Ground-state bootstrap of a soft mode with three components

On the whole of ℝ³, with ħ = 1, H = ½(p_x² + p_y² + p_z²) + V and
  V = 2(x² + y² + z²) − 0.1(x² + y² + z²)² + 0.5(x²y² + x²z² + y²z²) + 0.25(x² + y² + z²)³.
Bound the ground energy E₀ on both sides.

Bounds, including derived ones, are rounded outwards (lower ones down, upper ones up). Widths, growth factors and percentages come from the printed numbers, and keep two significant digits.

Expanded, V = 0.25x⁶ + 0.75x⁴y² + 0.75x⁴z² + 0.75x²y⁴ + 1.5x²y²z² + 0.75x²z⁴ + 0.25y⁶ + 0.75y⁴z² + 0.75y²z⁴ + 0.25z⁶ − 0.1x⁴ + 0.3x²y² + 0.3x²z² − 0.1y⁴ + 0.3y²z² − 0.1z⁴ + 2x² + 2y² + 2z². The ground state is invariant under z → −z, y → −y, x → −x, (y, z) → (z, y) and (x, y) → (y, x). The partial derivatives of V are
  V_x = 1.5x⁵ + 3x³y² + 3x³z² + 1.5xy⁴ + 3xy²z² + 1.5xz⁴ − 0.4x³ + 0.6xy² + 0.6xz² + 4x
  V_y = 1.5x⁴y + 3x²y³ + 3x²yz² + 1.5y⁵ + 3y³z² + 1.5yz⁴ + 0.6x²y − 0.4y³ + 0.6yz² + 4y
  V_z = 1.5x⁴z + 3x²y²z + 3x²z³ + 1.5y⁴z + 3y²z³ + 1.5z⁵ + 0.6x²z + 0.6y²z − 0.4z³ + 4z
Stationarity, ⟨[H, O]⟩ = 0, gives
  O = xp_x: ⟨p_x²⟩ = 1.5⟨x⁶⟩ + 3⟨x⁴y²⟩ + 3⟨x⁴z²⟩ + 1.5⟨x²y⁴⟩ + 3⟨x²y²z²⟩ + 1.5⟨x²z⁴⟩ − 0.4⟨x⁴⟩ + 0.6⟨x²y²⟩ + 0.6⟨x²z²⟩ + 4⟨x²⟩
So E₀ = ⟨ε⟩, with ε = x⁶ + 3x⁴y² + 3x⁴z² + 3x²y⁴ + 6x²y²z² + 3x²z⁴ + y⁶ + 3y⁴z² + 3y²z⁴ + z⁶ − 0.3x⁴ + 0.9x²y² + 0.9x²z² − 0.3y⁴ + 0.9y²z² − 0.3z⁴ + 4x² + 4y² + 4z².

Every state has ⟨O†O⟩ ≥ 0, and the ground state also has ⟨O†[H, O]⟩ ≥ 0, as O cannot lower its energy. For O = ∂_x + W, with a polynomial W, these are ⟨P⟩ ≥ 0 and ⟨N⟩ ≥ 0, where
  P = xV_x + W² − W_x, N = ½V_xx − 2WV_x + 0.5|∇W|², and likewise in the other variables.

From below:
  O = ∂_x + 2.1x + 0.2x³ + 0.3xy² + 0.3xz²: P₁ = 1.54x⁶ + 3.12x⁴y² + 3.12x⁴z² + 1.59x²y⁴ + 3.18x²y²z² + 1.59x²z⁴ + 0.44x⁴ + 1.86x²y² + 1.86x²z² + 7.81x² − 0.3y² − 0.3z² − 2.1
  O = ∂_y + 2.1y + 0.3x²y + 0.2y³ + 0.3yz²: P₂ = 1.59x⁴y² + 3.12x²y⁴ + 3.18x²y²z² + 1.54y⁶ + 3.12y⁴z² + 1.59y²z⁴ + 1.86x²y² + 0.44y⁴ + 1.86y²z² − 0.3x² + 7.81y² − 0.3z² − 2.1
  O = ∂_z + 2.1z + 0.3x²z + 0.3y²z + 0.2z³: P₃ = 1.59x⁴z² + 3.18x²y²z² + 3.12x²z⁴ + 1.59y⁴z² + 3.12y²z⁴ + 1.54z⁶ + 1.86x²z² + 1.86y²z² + 0.44z⁴ − 0.3x² − 0.3y² + 7.81z² − 2.1
  ε − 0.51P₁ − 0.51P₂ − 0.51P₃ = 0.2146x⁶ + 0.5979x⁴y² + 0.5979x⁴z² + 0.5979x²y⁴ + 1.1346x²y²z² + 0.5979x²z⁴ + 0.2146y⁶ + 0.5979y⁴z² + 0.5979y²z⁴ + 0.2146z⁶ − 0.5244x⁴ − 0.9972x²y² − 0.9972x²z² − 0.5244y⁴ − 0.9972y²z² − 0.5244z⁴ + 0.3229x² + 0.3229y² + 0.3229z² + 3.213
This equals 3.21 + Σ vᵀGv, where the positive pivots of G's Gaussian elimination show that it is a sum of squares:
  v = (y², 1), G = [0.005, −0.00235; −0.00235, 0.003], pivots ≈ 0.0050, 0.0019
  v = (xz², xy², x³, x), G = [0.1957, 0.1883, 0.20115, −0.2493; 0.1883, 0.1907, 0.19935, −0.2461; 0.20115, 0.19935, 0.2146, −0.2622; −0.2493, −0.2461, −0.2622, 0.3229], pivots ≈ 0.20, 0.0095, 0.0043, 1.6×10⁻⁴
  v = (yz², y³, x²y, y), G = [0.1993, 0.2036, 0.1907, −0.2525; 0.2036, 0.2146, 0.2036, −0.2647; 0.1907, 0.2036, 0.1992, −0.2525; −0.2525, −0.2647, −0.2525, 0.3276], pivots ≈ 0.20, 0.0066, 0.0050, 7.0×10⁻⁵
  v = (z³, y²z, x²z, z), G = [0.2146, 0.1993, 0.2011, −0.2622; 0.1993, 0.1907, 0.1883, −0.2461; 0.2011, 0.1883, 0.1956, −0.2493; −0.2622, −0.2461, −0.2493, 0.3229], pivots ≈ 0.21, 0.0056, 0.0067, 1.1×10⁻⁴
Hence E₀ ≥ 3.21.

From above:
  O = ∂_x + 2.6x: N₄ = −7.8x⁶ − 15.6x⁴y² − 15.6x⁴z² − 7.8x²y⁴ − 15.6x²y²z² − 7.8x²z⁴ + 5.83x⁴ + 1.38x²y² + 1.38x²z² + 0.75y⁴ + 1.5y²z² + 0.75z⁴ − 21.4x² + 0.3y² + 0.3z² + 5.38
  O = ∂_y + 2.6y: N₅ = −7.8x⁴y² − 15.6x²y⁴ − 15.6x²y²z² − 7.8y⁶ − 15.6y⁴z² − 7.8y²z⁴ + 0.75x⁴ + 1.38x²y² + 1.5x²z² + 5.83y⁴ + 1.38y²z² + 0.75z⁴ + 0.3x² − 21.4y² + 0.3z² + 5.38
  O = ∂_z + 2.6z: N₆ = −7.8x⁴z² − 15.6x²y²z² − 15.6x²z⁴ − 7.8y⁴z² − 15.6y²z⁴ − 7.8z⁶ + 0.75x⁴ + 1.5x²y² + 1.38x²z² + 0.75y⁴ + 1.38y²z² + 5.83z⁴ + 0.3x² + 0.3y² − 21.4z² + 5.38
  −ε − 0.22N₄ − 0.22N₅ − 0.22N₆ = 0.716x⁶ + 2.148x⁴y² + 2.148x⁴z² + 2.148x²y⁴ + 4.296x²y²z² + 2.148x²z⁴ + 0.716y⁶ + 2.148y⁴z² + 2.148y²z⁴ + 0.716z⁶ − 1.3126x⁴ − 1.8372x²y² − 1.8372x²z² − 1.3126y⁴ − 1.8372y²z² − 1.3126z⁴ + 0.576x² + 0.576y² + 0.576z² − 3.5508
This equals −3.6 + Σ vᵀGv:
  v = (z², y², x², 1), G = [0.0514, 0.0404, 0.0464, −0.0395; 0.0404, 0.0374, 0.0404, −0.0345; 0.0464, 0.0404, 0.0474, −0.039; −0.0395, −0.0345, −0.039, 0.0492], pivots ≈ 0.051, 0.0056, 0.0028, 0.016
  v = (xz², x³, x), G = [2.148, 1.074, −0.965; 1.074, 0.716, −0.68; −0.965, −0.68, 0.654], pivots ≈ 2.1, 0.18, 0.0026
  v = (y³, x²y + yz², y), G = [0.716, 1.074, −0.675; 1.074, 2.148, −0.959; −0.675, −0.959, 0.645], pivots ≈ 0.72, 0.54, 0.0033
  v = (z³, z), G = [0.716, −0.682; −0.682, 0.655], pivots ≈ 0.72, 0.0054
Hence E₀ ≤ 3.6.

Give weight 1 to x, y and z and weight 3 to each momentum. Both conditions, for all O up to a total weight, and stationarity, for products of two such O, form a semidefinite program in the moments. Its least and greatest ⟨H⟩ bound E₀, and its duals are checked exactly. The width between the bounds is relative to the zero-point energy, E₀ − min V ≈ 3.27.

constraints | free moments | lower | upper | width | seconds
⟨V⟩ with position moments only | 6 | −0.0001 | none | — | 0.05
weight 3, without ⟨O†[H, O]⟩ ≥ 0 | 6 | 3.218 | none | — | 0.1
weight 3 (23 operators) | 8 | 3.218 | 3.47 | 0.077 | 0.1
weight 4 (47 operators) | 16 | 3.2593 | 3.279 | 0.0060 | 0.2
weight 5 (86 operators) | 26 | 3.26832 | 3.26913 | 2.5×10⁻⁴ | 0.5
weight 6 (150 operators) | 40 | 3.2685020 | 3.268529 | 8.3×10⁻⁶ | 1
weight 7 (249 operators) | 61 | 3.26850831 | 3.26850835 | 1.2×10⁻⁸ | 2

Trial states give E₀ ≤ 3.2764 (Hartree product) and E₀ ≤ 3.26850833 (24 oscillator states a variable). The bootstrap's upper bound passes the first at weight 5.

With constraints left out at weight 5, each bound's distance from the opposite end of the best interval, [3.26850831, 3.26850833], grows by the factor in brackets:

restriction | lower | upper
momenta appear in no product | 3.2652 (×18) | 3.45 (×290)
no O above weight 3 mixes variables | 3.247 (×110) | 3.38 (×180)
no O above weight 3 mixes three variables | 3.26830 (×1.1) | 3.2696 (×1.8)
⟨O†[H, O]⟩ ≥ 0 only to weight 4, stationarity kept | 3.26832 (×1.0) | 3.2742 (×9.2)
⟨O†O⟩ only to weight 4 | 3.2597 (×47) | 3.2778 (×15)

The same constraints bound other means. The further columns are uncertified.

mean of | certified at weight 5 | a loose optimum at weight 3, without ⟨O†[H, O]⟩ ≥ 0 | Hartree product state
x² | [0.20579, 0.20599] | 0.2103 | 0.20
x²y² | [0.04012, 0.04023] | 0.044 | 0.042
x⁴ | [0.12190, 0.12219] | 0.1339 | 0.12
p_x² | [1.22228, 1.22282] | 1.19 | 1.23

The loose optimum has ⟨x⁴⟩/⟨x²⟩² = 3.03, while the true ratio is in [2.872, 2.886]. The covariance of x² and y² is in [−0.00232, −0.00211], so they are anticorrelated. A Gaussian with variances 0.2, 0.2 and 0.2 gives E₀ ≤ 3.2850, above the best upper bound by 0.50% of the zero-point energy.